The transverse-field Ising model on a closed ladder of 8 rungs with crossed diagonals, at Γ = 1.5

With Pauli matrices on 16 sites, H = C − Γ Σ Xᵢ and C = Σ J ZᵢZⱼ over 40 bonds:
J = −1 on the path 1–2–…–16, 1–8, 1–9, 1–10, 1–16, 2–9, 2–10, 2–11, 3–10, 3–11, 3–12, 4–11, 4–12, 4–13, 5–12, 5–13, 5–14, 6–13, 6–14, 6–15, 7–14, 7–15, 7–16, 8–15, 8–16, 9–16
Bound the lowest energy E₀.

Bounds are rounded outwards (lower ones down, upper ones up), and the values g(b) are rounded down before they are summed. Errors come from the printed bounds.

C is least, −40, in 2 configurations, such as all up. So −40 − 16×1.5 = −64 ≤ E₀ ≤ −40. Give each site half of its bonds' energy, of size at most ½Σ|J|. Xᵢ anticommutes with that, so E₀ ≥ −16×√(1.5² + 2.5²) ≥ −46.648.

No off-diagonal element is positive, so E₀ ≥ min Hψ/ψ over configurations, for any ψ > 0 (Barta). Take ψ = r^(C/2) with r = 0.709. If flipping site i raises C by 2bᵢ, then Hψ/ψ = Σ g(bᵢ) with g(b) = −b/2 − 1.5×0.709ᵇ, which is at least −2.769 at b = 5, −2.035 at 3, −1.564 at 1, −1.616 at −1, −2.709 at −3, −5.873 at −5. The worst configuration at 8 of the 25 values of C:
C | configurations | down spins of the worst | Hψ/ψ
−40 | 2 | {} | 16g(5) ≥ −44.304
−30 | 32 | {1} | 10g(5) + 5g(3) + g(−5) ≥ −43.738
−24 | 120 | {1,9} | 10g(5) + 4g(1) + 2g(−3) ≥ −39.364
−12 | 1536 | {1,2,7,9} | 4g(5) + 5g(3) + 6g(−1) + g(−5) ≥ −36.82
−4 | 5760 | {1,3,7,9} | 2g(5) + 6g(3) + 4g(−1) + 2g(−3) + 2g(−5) ≥ −41.376
0 | 6784 | {1,3,5,7} | 4g(3) + 8g(1) + 4g(−5) ≥ −44.144
4 | 10,240 | {1,2,3,5,7,9} | 2g(3) + 6g(1) + 4g(−1) + 2g(−3) + 2g(−5) ≥ −37.082
24 | 2 | {1,3,5,7,9,11,13,15} | 16g(−3) ≥ −43.344
The other 17 values of C give at least −43.698, so Barta's bound is E₀ ≥ −44.304.

The eigenvector certifies −43.62185 ≤ E₀ ≤ −43.62184. It has mean X ≈ 0.30, and weight ≈ 0.69 on the 2 minima of C. Optimized Barta and Rayleigh bounds, with sizes counted after symmetry, and errors from that upper end relative to the 3.62184 that it gains below −40:
  log ψ ∝ C (1 parameter, 0.1 s): −44.280 (18%) and −42.864 (21%)
  a weight per bond (2 parameters, 0.1 s): −44.219 (16%) and −42.974 (18%)
  + ZᵢZⱼ at distance 2 (3 parameters, 0.2 s): −43.984 (10%) and −43.442 (5.0%)
  + all ZᵢZⱼ (5 parameters, 0.1 s): −43.902 (7.7%) and −43.531 (2.5%)
  + any function of each bᵢ (8 parameters, 0.3 s): −43.650 (0.78%) and −43.605 (0.46%)
Minimizing ⟨H⟩ subject only to ⟨O†O⟩ ≥ 0 needs no enumeration. It gives −44.028 (11%; 16 moments) with O spanned by 1 and single Paulis, −44.028 (11%; 35 moments, 0.1 s) with bond ZZ too and −43.638 (0.45%; 190 moments, 3 s) with all bond strings.

The two simple lower bounds at other fields, each retuned:
Γ | anticommutation ≥ | r | Barta ≥ | E₀ ≤
0.25 | −40.20 | 0.481 | −40.11 | −40.10
1 | −43.09 | 0.646 | −41.81 | −41.60
3 | −62.49 | 0.8325 | −59.20 | −54.98
10 | −164.93 | 0.949 | −163.21 | −161.14